Lower bounds from smaller clusters, for a biexciton with hole masses 2 and 1 and electron masses 10 and 5

Four point charges move in continuous three-dimensional space, with H = Σ pᵢ²/2mᵢ + Σᵢ<ⱼ qᵢqⱼ/rᵢⱼ and ħ = 1. Particles 1 to 4 have charges −1, −1, +1, +1 and masses 10, 5, 2, 1. E is the bottom of the spectrum, at zero total momentum. Labels such as 13 name groups of particles. Bound E by splitting H.

Bounds are rounded outwards (lower ones down, upper ones up). Gaps, and percentages of them, come from the printed numbers.

If H is split into pieces, E is at least the sum of their ground energies. An attraction −g/r with kinetic energy νk²/2, where the momentum k is conjugate to the separation, has the ground energy −g²/(2ν). An isolated pair has ν = 1/mᵢ + 1/mⱼ:
attracting pairs | g | ν | energy alone
13 | 1 | 0.6 | −5/6
14 | 1 | 1.1 | −5/11
23 | 1 | 0.7 | −5/7
24 | 1 | 1.2 | −5/12

Drop the repulsions (12, 34) and divide each particle's kinetic energy equally among its attractions. Rounded down, the pairs get ν₁₃ = 0.3; ν₁₄ = 0.55; ν₂₃ = 0.35; ν₂₄ = 0.6, so E ≥ −½[1/0.3 + 1/0.55 + 1/0.35 + 1/0.6] ≥ −4.8377. Better, particle 1 gives all to 13; 2 gives all to 23; 3 gives 0.6 to 13 and 0.4 to 23; 4 gives 0.5 to 14 and 0.5 to 24. Then ν₁₃ = ν₂₃ = 0.4; ν₁₄ = ν₂₄ = 0.5, and E ≥ −½[2 × 1/0.4 + 2 × 1/0.5] = −4.5000.

At zero total momentum p₁ can be eliminated, and any combination Σcₙpₙ with cⱼ − cᵢ = 1 (and c₁ = 0) is conjugate to the separation of i and j. A semidefinite program picks
k₁₃ = 0.421p₂ + p₃ + 0.235p₄, ν₁₃ = 0.467
k₁₄ = 0.212p₂ + 0.112p₃ + p₄, ν₁₄ = 0.677
k₂₃ = −0.518p₂ + 0.482p₃ − 0.176p₄, ν₂₃ = 0.512
k₂₄ = −0.265p₂ − 0.082p₃ + 0.735p₄, ν₂₄ = 0.701
To three decimals, Σνk² is 0.3p₂² + 0.599p₃² + 1.097p₄² + 0.2p₂·p₃ + 0.2p₂·p₄ + 0.2p₃·p₄, and twice the kinetic energy is 0.3p₂² + 0.6p₃² + 1.1p₄² + 0.2p₂·p₃ + 0.2p₂·p₄ + 0.2p₃·p₄. Unrounded, the latter minus the former is positive semidefinite. So E ≥ −½[1/0.467 + 1/0.677 + 1/0.512 + 1/0.701] ≥ −3.4991.

A triple can also keep part of a repulsion. Each takes a positive part of the kinetic form, which fixes its three ν (rounded here, with their shares of the isolated values; the rest of each is spent in triples that lack that pair). Its energy is at least inf (hφ)/φ for its Hamiltonian h and any φ > 0 (Barta). Here log φ is a polynomial of 255 terms in compactified distances, and Bernstein expansions verify the infimum. With optimized shares:
134: potential −0.41/r₁₃ − 0.55/r₁₄ + 0.52/r₃₄, with ν₁₃ = 0.2251 (38%), ν₁₄ = 0.3923 (36%), ν₃₄ = 0.2130 (14%). Its pair 14 alone would have −0.3855, and the triple is above −0.38902.
234: potential −0.37/r₂₃ − 0.5/r₂₄ + 0.48/r₃₄, with ν₂₃ = 0.2406 (34%), ν₂₄ = 0.4151 (35%), ν₃₄ = 0.0902 (6.0%). Its pair 24 alone would have −0.3011, and the triple is above −0.30315.
123: potential −0.59/r₁₃ − 0.63/r₂₃ + 0.7/r₁₂, with ν₁₃ = 0.3597 (60%), ν₂₃ = 0.4173 (60%), ν₁₂ = 0.0220 (7.3%). Its pair 13 alone would have −0.4839, and the triple is above −0.49535.
124: potential −0.45/r₁₄ − 0.5/r₂₄ + 0.3/r₁₂, with ν₁₄ = 0.6030 (55%), ν₂₄ = 0.6394 (53%), ν₁₂ = 0.0072 (2.4%). Its pair 24 alone would have −0.1955, and the triple is above −0.29377.
So E ≥ −0.38902 − 0.30315 − 0.49535 − 0.29377 ≥ −1.4813.

Alternatively, keep all six forces. At each distance R of its nuclei, a hydrogen molecule's electrons lie above the clamped curve W(R), which includes 1/R and is bounded below separately. Let −ε(s) be the resulting lower bound on the nuclear motion sk²/2 + W, so that ε(0) = 1.1746. Reversing all charges, let 3 and 4 play the molecule's electrons, with an inverse mass of at least a = 0.5, and keep only the relative motion of 1 and 2, whose inverse masses, rounded down, add up to ν = 0.3. Scaling gives s = ν/a ≥ 0.6, and E ≥ −ε/a = −1.0123/0.5 ≥ −2.0246. Better, give a share θ of the whole potential to this molecule, with a = 0.5, and the rest to a second, of opposite charges, in which 1 and 2 play the electrons, with inverse mass b = 0.1. What is left lets the nuclei vibrate with s = (0.3 − 2b)/a ≥ 0.2 and (1.5 − 2a)/b ≥ 5. So E ≥ −1.0610θ²/a − 1.0118(1 − θ)²/b, whose maximum, near θ = 0.827, is at least −1.7542. The value ε = 1.0118 isn't set by the well, but is all that is proved about W beyond R = 170.

From above, 200 correlated Gaussians give E ≤ −1.2830, in ball arithmetic. Relative to that energy:
pieces | E ≥ | gap | seconds
pairs, equal shares | −4.8377 | 277% | –
pairs, tuned shares | −4.5000 | 251% | –
pairs, mixed momenta | −3.4991 | 173% | 0.05
triples | −1.4813 | 15% | 130
one hydrogen molecule | −2.0246 | 58% | –
two hydrogen molecules | −1.7542 | 37% | –
Thus −1.4813 ≤ E ≤ −1.2830, from the row for triples. Triples close 91% of the gap that pairs leave.

The rest is uncertified. The triples' own trial energies add up to −1.4720, so up to about 4.7% of their gap comes from bounding them, and the rest from the splitting. With the repulsions dropped, the best triples would give about −3.36. In the Gaussian state the repulsion is 0.602 (12) and 0.519 (34), or 51% of the pairs' gap of 2.2161. Each triple's mean in that state exceeds its bound. The last column is the loss, relative to |E|, of the best splitting without that triple and its copies.
triple | mean | excess, over all copies | loss without it
134 | −0.32746 | 0.06156 | 17%
234 | −0.23430 | 0.06885 | 15%
123 | −0.46679 | 0.02856 | 47%
124 | −0.25454 | 0.03923 | 16%

The relaxations' optimal ⟨1/r⟩, beside the Gaussian state's:
pairs | coupling | pairs' optimum | triples' optimum | Gaussians
12 | +1 | dropped | 0.57 | 0.602
13 | −1 | 2.14 | 1.3 | 1.40
14 | −1 | 1.48 | 0.78 | 0.652
23 | −1 | 1.95 | 1.0 | 0.874
24 | −1 | 1.43 | 0.80 | 0.762
34 | +1 | dropped | 0.35 | 0.519